Lower bounds from spin-reflection positivity for a C₁₂H₁₂ non-Kekulé diradical with one hexagon in the Hubbard model

The molecule is C₁₂H₁₂, with the SMILES [CH2]C(=C)c1cc([CH2])ccc1C=C. Its 12 carbons, numbered in that order, have one π orbital each, and the 12 bonds are 1–2–3, 4–5–6–7, 8–9–10–11–12, 2–4, 4–10 and 6–8. The Hamiltonian is H = −t Σ hᵢⱼ + U Σ nᵢ↑nᵢ↓, where hᵢⱼ = Σσ (c†ᵢσ cⱼσ + h.c.) hops along a bond. Here t = 1 and U = 1, so energies are in units of t.

E(M) is the lowest energy of this finite lattice model with 12 π electrons and Sᶻ = M, that is, with total spin at least M. We certify these energies and the spin gap.

Bounds are rounded outwards (lower ones down, upper ones up), unless marked ≈. Differences and percentages come from the printed numbers.

Atoms 1, 3, 4, 6, 9 and 11 form one sublattice, against six in the other, and we start from half the difference, M = 0. Exchange particles and holes for the down spins, with a sign on one sublattice. A state becomes a 924×924 matrix W, indexed by the occupations a of six up electrons and b of six down holes. H acts as L(W) = TW + WT + D∘W, where T is the spinless hopping, ∘ multiplies entries, and D(a, b) = 6 − a·b. The cross term is minus a Gram matrix.

Replacing a Hermitian W by |W| can't raise that term and changes no other, so some lowest state has W₀ ⪰ 0 (Lieb). If W ≻ 0 and L(W) ⪰ eW, then E(0) tr(W₀W) = tr(W₀L(W)) ≥ e tr(W₀W). This matrix form of Barta's bound needs only 924×924 factorizations for 853,776 amplitudes. The Hückel levels are ±2.323, ±1.695, ±1.545, ±0.902, ±0.729 and 0 (twice). W = 1 has L(W) = 2T, so the lowest six give e ≈ 2×(−7.194) = −14.388. The best determinant found gives −11.63062 and a converged Lanczos vector −11.82382. Errors below are measured from the latter, as shares of the correlation energy between the two, 0.19320.

The matrix exp(−βT) is a projected spin-density-wave state, and multiplying its entries by exp(−gD), a Gutzwiller factor, keeps it positive. With tr W² = 1 and δ = 10⁻⁷ added to the diagonal, the largest e and the Rayleigh quotient bracket E(0) (a dash is below −100):

β | g = 0 | g = 0.05 | g = 0.1 | g = 0.2 | g = 0.3
0.3 | [−13.0, −6.5] | [−13.0, −6.3] | [−13.1, −6.0] | [−13.2, −5.6] | [−13.3, −5.1]
0.5 | [−12.48, −8.9] | [−12.53, −8.7] | [−12.58, −8.5] | [−12.68, −8.1] | [−12.78, −7.6]
0.7 | [−12.23, −10.2] | [−12.25, −10.1] | [−12.30, −10.0] | [−12.40, −9.6] | [−12.50, −9.2]
1.5 | [–, −11.55] | [−36, −11.59] | [−16.8, −11.60] | [−11.99, −11.55] | [−12.08, −11.39]
3 | [–, −11.62] | [−52, −11.70] | [−28, −11.762] | [−25, −11.796] | [−23, −11.727]
10 | [–, −11.59] | [–, −11.67] | [–, −11.738] | [–, −11.785] | [–, −11.731]

The best lower bound here, at β = 1.5 and g = 0.2, errs by 86%, and the best upper bound, at β = 3 and g = 0.2, by 14%. The latter state's own lower bound is worse than that of W = 1. Lanczos vectors grown from W = 1 needn't be positive, so δ is tuned for their lower bounds.

steps | least eigenvalue of W | δ | E(0) ≥ | error | E(0) ≤ | error
4 | −0.04 | 0.1 | −13.06 | 640% | −9.094 | >1000%
8 | −0.01 | 0.03 | −12.03 | 107% | −11.563 | 135%
12 | −0.009 | 0.1 | −12.25 | 221% | −11.808 | 8.2%
16 | −5×10⁻⁴ | 0.01 | −12.28 | 236% | −11.82282 | 0.52%
24 | −5×10⁻⁵ | 0.001 | −11.847 | 12% | −11.82381 | 0.0052%

After 77 Lanczos steps, W's eigenvalues begin 0.689, 0.689, 0.088, 0.088 and 0.073, and 10 of the 924 are below 10⁻⁷. With δ = 10⁻⁷ it proves −11.82383 ≤ E(0) ≤ −11.82382, in 9.1 s. Other sectors go the same way.

M | size of W | free electrons | E(M) ≥ | E(M) ≤ | E(M) − E(M − 1)
0 | 924 | −14.388 | −11.8239 | −11.8238 | –
1 | 792 | −14.388 | −11.8168 | −11.8167 | [0.0070, 0.0072]
2 | 495 | −12.930 | −10.6199 | −10.6198 | [1.1968, 1.1970]
3 | 220 | −11.126 | −9.1690 | −9.1689 | [1.4508, 1.4510]
4 | 66 | −8.036 | −6.6037 | −6.6036 | [2.5652, 2.5654]
5 | 12 | −4.646 | −3.8175 | −3.8174 | [2.7861, 2.7863]
6 | 1 | 0.000 | 0.0000 | 0.0000 | [3.8174, 3.8175]

So the ground state is a singlet, and the lowest state of higher spin is 0.0070 to 0.0072 above it, against 0.000 for free electrons.